An organic radical with 12 nuclei, in a field

An electron spin 1/2 has H = 70 Sᶻ + Σ A S·I (model values, MHz) with 4 × ¹H (I = 1/2, A = 8), 3 × ¹³C (I = 1/2, A = 3), 1 × ¹⁹F (I = 1/2, A = 1), 2 × ¹H (I = 1/2, A = −12) and 2 × ¹⁴N (I = 1, A = −20). Bound the lowest energy E at M = Sᶻ + Σ Iᶻ = −11/2, 1/2 and 7/2.

Bounds are rounded outwards (lower ones down, upper ones up), and the pieces' minima and the coefficients in Hψ/ψ are rounded down. Gains and percentages come from the printed bounds.

A star of bonds has no sign problem, so by Perron–Frobenius each group's total spin K is maximal in the lowest state, K = (2, 3/2, 1/2, 1, 2). Give each a piece A S·K + βSᶻ − μm, with m = Sᶻ + Kᶻ. These sum to H − μM if Σβ = 70 + 4μ, and then E ≥ μM + the sum of their minima. Their lower Breit–Rabi levels are −A/4 − μm − ½√(A²(K+½)² + 2Aβm + β²), or AK/2 ± β/2 − μm in the stretched states m = ±(K+½). With μ = 0, β = (49, 17, 4, 0, 0) gives E ≥ −33.532 − 11.082 − 2.312 − 6.000 − 20.000 = −72.926 at every M.

Barta's bound is E ≥ min Hψ/ψ for any ψ > 0, with the off-diagonal elements made negative. View a group as 2K qubits with n up, and take ψ = Π zⁿ. To the diagonal energy, flip-flops add −Σ|A|z(2K − n)/2 with the electron up, and −Σ|A|n/(2z) with it down.

M = −11/2. The basis state Sᶻ = −1/2, Kᶻ = (0, −3/2, −1/2, −1, −2) gives E ≤ −(70 − 3×3/2 − 1×1/2 + 12×1 + 20×2)/2 = −58.5. With μ = −4.3 the minima are:
  A = 8, β = 79.5, at m = −1/2: −2 − 2.15 − ½√(20² − 636 + 79.5²) ≥ −43.151
  A = 3, β = 2.6, at m = −1: −0.75 − 4.3 − ½√(6² − 15.6 + 2.6²) ≥ −7.656
  A = 1, β = −3.7, at m = −1 (stretched): 0.25 + 1.85 − 4.3 ≥ −2.200
  A = −12, β = −9.3, at m = −3/2 (stretched): −6 + 4.65 − 6.45 ≥ −7.800
  A = −20, β = −16.3, at m = −5/2 (stretched): −20 + 8.15 − 10.75 ≥ −22.600
So E ≥ −43.151 − 7.656 − 2.200 − 7.800 − 22.600 + 23.65 = −59.757. With z = (4.498, 0.4426, 0.1139, 0.551, 0.6716), Hψ/ψ is at least:
  electron up, Σn = 1: −56.993 + 21.992n₁ + 2.163n₂ + 0.556n₃ − 2.694n₄ − 3.284n₅, least at (0, 0, 0, 0, 1): −60.277
  electron down, Σn = 2: −50.5 − 4.89n₁ − 4.89n₂ − 4.89n₃ − 4.89n₄ − 4.89n₅, least at (2, 0, 0, 0, 0): −60.28
So E ≥ −60.28 by Barta. Diagonalizing 19 states certifies [−59.74658, −59.74657], with ⟨Kᶻ⟩ ≈ (−0.07, −1.49, −0.50, −0.99, −1.97).

M = 1/2. The basis state Sᶻ = −1/2, Kᶻ = (2, 3/2, 1/2, −1, −2) gives E ≤ −(70 + 8×2 + 3×3/2 + 1×1/2 + 12×1 + 20×2)/2 = −71.5. With μ = −0.56 the minima are:
  A = 8, β = 50.78, at m = 3/2: −2 + 0.84 − ½√(20² + 1218.72 + 50.78²) ≥ −33.554
  A = 3, β = 17.39, at m = 1: −0.75 + 0.56 − ½√(6² + 104.34 + 17.39²) ≥ −10.711
  A = 1, β = 3.85, at m = 0: −0.25 − ½√(1² + 3.85²) ≥ −2.239
  A = −12, β = −1.58, at m = −3/2 (stretched): −6 + 0.79 − 0.84 ≥ −6.050
  A = −20, β = −2.68, at m = −5/2 (stretched): −20 + 1.34 − 1.4 ≥ −20.060
So E ≥ −33.554 − 10.711 − 2.239 − 6.050 − 20.060 − 0.28 = −72.894. With z = (3.7, 3.7, 13, 1, 1), Hψ/ψ is at least:
  electron up, Σn = 7: −83.85 + 18.8n₁ + 7.05n₂ + 7n₃, least at (0, 0, 1, 2, 4): −76.85
  electron down, Σn = 8: −50.5 − 5.082n₁ − 1.906n₂ − 0.539n₃, least at (4, 3, 1, 0, 0): −77.085
So E ≥ −77.085 by Barta. Diagonalizing 178 states certifies [−72.19761, −72.19760], with ⟨Kᶻ⟩ ≈ (1.98, 1.50, 0.50, −0.99, −1.98).

M = 7/2. The basis state Sᶻ = −1/2, Kᶻ = (2, 3/2, 1/2, 1, −1) gives E ≤ −(70 + 8×2 + 3×3/2 + 1×1/2 − 12×1 + 20×1)/2 = −49.5. With μ = 5.3 the minima are:
  A = 8, β = 11, at m = 3/2: −2 − 7.95 − ½√(20² + 264 + 11²) ≥ −23.959
  A = 3, β = 4.2, at m = 1: −0.75 − 5.3 − ½√(6² + 25.2 + 4.2²) ≥ −10.490
  A = 1, β = 5, at m = 0: −0.25 − ½√(1² + 5²) ≥ −2.800
  A = −12, β = 31, at m = 1/2: 3 − 2.65 − ½√(18² − 372 + 31²) ≥ −14.758
  A = −20, β = 40, at m = −3/2: 5 + 7.95 − ½√(50² + 2400 + 40²) ≥ −27.362
So E ≥ −23.959 − 10.490 − 2.800 − 14.758 − 27.362 + 18.55 = −60.819. With z = (3.971, 12.26, 38.77, 4.314, 2.988), Hψ/ψ is at least:
  electron up, Σn = 10: −258.879 + 19.884n₁ + 19.89n₂ + 19.885n₃ + 19.884n₄ + 19.88n₅, least at (4, 0, 0, 2, 4): −60.055
  electron down, Σn = 11: −50.5 − 5.008n₁ − 1.623n₂ − 0.513n₃ + 4.609n₄ + 6.653n₅, least at (4, 3, 1, 2, 1): −60.043
So E ≥ −60.055 by Barta. Diagonalizing 78 states certifies [−56.094, −56.093], with ⟨Kᶻ⟩ ≈ (1.94, 1.49, 0.50, 0.61, −0.62).

Each bound's distance from the upper end of E's enclosure, relative to that end's gain below the basis state. The last two bounds optimize a log ψ that is quadratic in the n's:
M | gain | pieces | Barta | quadratic, lower | quadratic, upper
−11/2 | 1.24657 | 0.84% | 43% | −59.74658 (<0.01%) | −59.74657 (<0.01%)
1/2 | 0.6976 | 99.8% | 701% | −72.19838 (0.11%) | −72.19751 (0.013%)
7/2 | 6.593 | 72% | 60% | −56.71 (9.4%) | −56.083 (0.15%)